A trapped particle with a non-parabolic dispersion

(a) A particle in two dimensions has the energy K + r², with ħ = 1 and K = p⁴, where p is the size of its momentum. Enclose its lowest level with angular momentum ℓ = 1, written E₀.
(b) As in (a), with ℓ = 3.

Bounds are rounded outwards (lower ones down, upper ones up). Gaps and percentages come from the rounded numbers as printed.

(a) In momentum space the trap acts as the kinetic energy and K as the potential. Renaming p as r gives H = −∇² + V. Here V = r⁴. Writing ψ = re^(iθ)f(r) makes f a radial function in 4 dimensions, with ∇²f = f″ + 3f′/r and weight r³.

For real W(r), integrating ‖f′ + Wf‖² by parts gives H = A†A + U, with A = d/dr + W and U = V + div W − W², where div W = W′ + 3W/r (it is enough to treat f that vanish near r = 0). As A†A ≥ 0, E₀ ≥ inf U, and a number lies under U if the difference can be written with no negative term.

With W = ar, U = r⁴ − a²r² + 4a, and inf U is largest near a = 1.59. For W = 3r/2,
  div W = 6 and W² = 9r²/4
  U = r⁴ − 9r²/4 + 6
  U − 303/64 = r⁴ − 9r²/4 + 81/64 = (r² − 9/8)² ≥ 0
so E₀ ≥ 303/64 > 4.7343.

With W = br² + a, U = (1 − b²)r⁴ − 2abr² + 5br − a² + 3a/r, and inf U is largest near a = 0.700 and b = 0.984. For W = 29r²/30 + 11/15,
  div W = 29r/6 + 11/(5r) and W² = 841r⁴/900 + 319r²/225 + 121/225
  U = 59r⁴/900 − 319r²/225 + 29r/6 − 121/225 + 11/(5r)
  r(U − 128/25) = 59r⁵/900 − 319r³/225 + 29r²/6 − 1273r/225 + 11/5 = (r − 1)²[(r − 2)²(59r/900 + 19/50) + 17/25] + r⁴/75 + r³/100 ≥ 0
so E₀ ≥ 128/25 = 5.12.

Upper bound. The mean energy of any trial state is at least E₀. The state f = e^(−ar²/2) has ⟨rⁿ⁺²⟩/⟨rⁿ⟩ = (n + 4)/(2a), and kinetic energy 2a. So ⟨H⟩ = 2a + 6/a², which has a minimum near a = 1.82, and a = 7/4 gives E₀ ≤ 7/2 + 96/49 = 535/98 < 5.4592.

A more flexible state does better. Take f = (1 + 3r²/4)φ with φ = e^(−5r²/4), so that f′/φ = −15r³/8 − r. Averaging over the normalized φ², ⟨rⁿ⁺²⟩/⟨rⁿ⟩ = (n + 4)/5, so ⟨r²⟩ = 4/5, ⟨r⁴⟩ = 24/25, ⟨r⁶⟩ = 192/125 and ⟨r⁸⟩ = 384/125. Then
  norm = ⟨9r⁴/16 + 3r²/2 + 1⟩ = 27/50 + 6/5 + 1 = 137/50
  kinetic = ⟨225r⁶/64 + 15r⁴/4 + r²⟩ = 27/5 + 18/5 + 4/5 = 49/5
  potential = ⟨9r⁸/16 + 3r⁶/2 + r⁴⟩ = 216/125 + 288/125 + 24/25 = 624/125
and E₀ ≤ (49/5 + 624/125)/(137/50) = 3698/685 < 5.3986.

So 5.1200 ≤ E₀ ≤ 5.3986, a gap of 5.2% of the height above the bottom of the well. Numerically (uncertified) E₀ ≈ 5.39423. On the same scale the lower bounds 4.7343 and 5.1200 miss it by 12% and 5.1%, and the upper bounds 5.4592 and 5.3986 by 1.2% and 0.081%.

(b) Here V = r⁴. Writing ψ = r³e^(3iθ)f(r) makes f a radial function in 8 dimensions, with ∇²f = f″ + 7f′/r and weight r⁷.

For real W(r), integrating ‖f′ + Wf‖² by parts gives H = A†A + U, with A = d/dr + W and U = V + div W − W², where div W = W′ + 7W/r (it is enough to treat f that vanish near r = 0).

With W = ar, U = r⁴ − a²r² + 8a, and inf U is largest near a = 2.00. For W = 2r,
  div W = 16 and W² = 4r²
  U = r⁴ − 4r² + 16
  U − 12 = r⁴ − 4r² + 4 = (r² − 2)² ≥ 0
so E₀ ≥ 12.

With W = br² + a, U = (1 − b²)r⁴ − 2abr² + 9br − a² + 7a/r, and inf U is largest near a = 0.980 and b = 0.985. For W = 49r²/50 + 1,
  div W = 441r/50 + 7/r and W² = 2401r⁴/2500 + 49r²/25 + 1
  U = 99r⁴/2500 − 49r²/25 + 441r/50 − 1 + 7/r
  r(U − 101/8) = 99r⁵/2500 − 49r³/25 + 441r²/50 − 109r/8 + 7 = (r − 4/3)²[(r − 7/2)²(99r/2500 + 9/28) + 537r²/8750 + 567r/80000] + 721r³/80000 + 109r²/15000 ≥ 0
so E₀ ≥ 101/8 = 12.625.

With W = kr² + br + a, U = (1 − k²)r⁴ − 2bkr³ − (2ak + b²)r² + (9k − 2ab)r + 8b − a² + 7a/r, and inf U is largest near a = 0.383, b = 0.690 and k = 0.786. For W = 4r²/5 + 33r/50 + 2/5,
  div W = 36r/5 + 132/25 + 14/(5r) and W² = 16r⁴/25 + 132r³/125 + 2689r²/2500 + 66r/125 + 4/25
  U = 9r⁴/25 − 132r³/125 − 2689r²/2500 + 834r/125 + 128/25 + 14/(5r)
  r(U − 6409/500) = 9r⁵/25 − 132r⁴/125 − 2689r³/2500 + 834r²/125 − 3849r/500 + 14/5 = (r − 1)²[(r − 7/4)²(9r/25 + 857639/990000) + (57121/990000)(r − 1475/956)²] + (3/1250)(r − 2)² ≥ 0
so E₀ ≥ 6409/500 = 12.818.

Upper bound. The state f = e^(−ar²/2) has ⟨rⁿ⁺²⟩/⟨rⁿ⟩ = (n + 8)/(2a), and kinetic energy 4a. So ⟨H⟩ = 4a + 20/a², which has a minimum near a = 2.15, and a = 9/4 gives E₀ ≤ 9 + 320/81 = 1049/81 < 12.951.

A more flexible state does better. Take f = (1 + r²)φ with φ = e^(−7r²/5), so that f′/φ = −14r³/5 − 4r/5. Averaging over the normalized φ², ⟨rⁿ⁺²⟩/⟨rⁿ⟩ = 5(n + 8)/28, so ⟨r²⟩ = 10/7, ⟨r⁴⟩ = 125/49, ⟨r⁶⟩ = 1875/343 and ⟨r⁸⟩ = 9375/686. Then
  norm = ⟨r⁴ + 2r² + 1⟩ = 125/49 + 20/7 + 1 = 314/49
  kinetic = ⟨196r⁶/25 + 112r⁴/25 + 16r²/25⟩ = 300/7 + 80/7 + 32/35 = 276/5
  potential = ⟨r⁸ + 2r⁶ + r⁴⟩ = 9375/686 + 3750/343 + 125/49 = 18625/686
and E₀ ≤ (276/5 + 18625/686)/(314/49) < 12.851.

So 12.818 ≤ E₀ ≤ 12.851, a gap of 0.26% of the height above the bottom of the well. Numerically (uncertified) E₀ ≈ 12.8431. On the same scale the lower bounds 12.000, 12.625 and 12.818 miss it by 6.6%, 1.7% and 0.20%, and the upper bounds 12.951 and 12.851 by 0.84% and 0.062%.